The one-dimensional soft-Coulomb model of [H–He–He–H]²⁺

Four electrons on a continuous line repel by w(r) = 1/√(r² + 1), in atomic units. Fixed nuclei of charges 1, 2, 2 and 1 at x = −3.75, −1.25, 1.25 and 3.75 attract each with v(x) = −1/√((x + 3.75)² + 1) − 2/√((x + 1.25)² + 1) − 2/√((x − 1.25)² + 1) − 1/√((x − 3.75)² + 1). E is the lowest singlet, and E′ the second singlet. Nuclear repulsion is not included.

Bounds, including those on v, orbital energies and Onsager's cost, are rounded outwards (lower ones down, upper ones up). Gaps and the percentage recovered come from the printed numbers.

Cutting the line at ±12 with Neumann conditions can only lower E, and v ≥ −0.520 outside. With one, two, three or four electrons out there, their repulsion dropped and the rest bounded as below, the energy is at least −7.189 − 0.520 = −7.709, −5.446 − 2 × 0.520 = −6.486, −3.020 − 3 × 0.520 = −4.580 or −4 × 0.520 = −2.080. So a lower bound for |x| < 12 holds on the whole line, up to −7.709.

At the nuclei, v(1.25) = −1/√26 − 2/√7.25 − 2 − 1/√7.25 = −3.310 and v(3.75) = −1/√57.25 − 2/√26 − 2/√7.25 − 1 = −2.267. Inside the cuts, orbitals 1 to 5 have energies of at least −3.020, −2.663, −2.167, −1.891, −1.557. Dropping w gives E ≥ −2 × 3.020 − 2 × 2.663 = −11.366.

Onsager: w is positive definite, so the four electrons with countercharges 0.6, 1.3, 1.3 and 0.6 at −3.75, −1.25, 1.25 and 3.75 have energy ≥ 0, self-terms included. In place of their repulsion, v becomes −0.4/√((x + 3.75)² + 1) − 0.7/√((x + 1.25)² + 1) − 0.7/√((x − 1.25)² + 1) − 0.4/√((x − 3.75)² + 1), at a cost of ½(4 + 0.6² + 1.3² + 1.3² + 0.6²)w(0) + 3.25w(2.5) + 1.56w(5) + 0.36w(7.5) ≤ 5.611. The new levels inside the cuts give E ≥ −2 × 1.040 − 2 × 0.820 − 5.611 = −9.331, recovering 71% of w's effect (about 2.88).

A preliminary trial state gives E ≤ −8.48. Bazley's inequality w ≥ P[P(w + c)⁻¹P]⁻¹P − c holds for any projection P and shift c > 0. If P keeps the orbital products with energy under the cutoff −8.48 + 6c, all others stay at or above −8.48, and a finite matrix gives the bound. Projected singly, the pairs in the orbitals (1,1,2,2), even or odd under exchange, would trade means for harmonic means:
pair | number | ⟨w⟩ | 1/⟨1/(w + 0.1)⟩ − 0.1
(1,1) even | 1 | 0.660 | 0.581
(1,2) odd | 3 | 0.565 − 0.153 ≈ 0.412 | 0.374
(1,2) even | 1 | 0.565 + 0.153 ≈ 0.718 | 0.647
(2,2) even | 1 | 0.549 | 0.434
First order is about −11.366 + 0.660 + 3 × 0.412 + 0.718 + 0.549 ≈ −8.203. The cutoff −7.88 keeps 163 singlets and gives −8.493. The best trial state's main configurations in the first eight orbitals have these uncertified weights.
orbitals | energy | in that matrix's lowest state | in the best trial state
(1,1,2,2) | −2 × 3.020 − 2 × 2.663 = −11.366 | 0.6492 | 0.6428
(1,1,2,4) | −2 × 3.020 − 2.663 − 1.891 = −10.594 | 0.1996 | 0.2027
(1,2,2,3) | −3.020 − 2 × 2.663 − 2.167 = −10.513 | 0.1090 | 0.1092
(1,1,3,3) | −2 × 3.020 − 2 × 2.167 = −10.374 | 0.0169 | 0.0174
(1,2,3,4) | −3.020 − 2.663 − 2.167 − 1.891 = −9.741 | 0.0077 | 0.0080
(1,1,4,4) | −2 × 3.020 − 2 × 1.891 = −9.822 | 0.0037 | 0.0039
(1,2,2,5) | −3.020 − 2 × 2.663 − 1.557 = −9.903 | 0.0027 | 0.0029
all others | – | 0.0112 | 0.0131

Rayleigh–Ritz with walls at ±12 gives upper bounds, and gaps are relative to w's effect, 2.88.
c | cutoff | Neumann states | lower | upper | gap | time
0.1 | −7.88 | 163 | −8.4927 | −8.4830 | 0.34% | 90 ms
0.3 | −6.68 | 523 | −8.4871 | −8.4840 | 0.11% | 0.23 s
0.5 | −5.48 | 1345 | −8.4856 | −8.4843 | 0.045% | 1.1 s
With fewer states, Neumann cuts at ±5 give −8.537 inside but only −8.772 outside, and walls there give −8.441. Neumann cuts at ±7 give −8.488 inside and −8.159 outside, and walls there give −8.483. Altogether −8.4856 ≤ E ≤ −8.4843.

The same method encloses the other state.
state | bound without w (inside the cuts) | main orbitals and weight | lower | upper | minus E
second singlet | −10.870 | (1,1,2,3), 61% | −8.1442 | −8.1413 | [0.3401, 0.3443]

Moving the four nuclei gives:
spacings | nuclear repulsion | that plus E | E′ − E
1.5, 1.5, 1.5 | 8w(1.5) + 4w(3) + w(4.5) = 5.9194 | [−4.2629, −4.2609] | [0.5283, 0.5347]
2, 2, 2 | 8w(2) + 4w(4) + w(6) = 4.7123 | [−4.5386, −4.5349] | [0.4225, 0.4295]
2.5, 2.5, 2.5 | 8w(2.5) + 4w(5) + w(7.5) = 3.88775 | [−4.5979, −4.5965] | [0.3401, 0.3443]
3, 3, 3 | 8w(3) + 4w(6) + w(9) = 3.2978 | [−4.5846, −4.5797] | [0.2719, 0.2812]
4, 4, 4 | 8w(4) + 4w(8) + w(12) = 2.5195 | [−4.5135, −4.5081] | [0.1759, 0.1874]
So along this path the total has a local minimum between (2, 2, 2) and (3, 3, 3).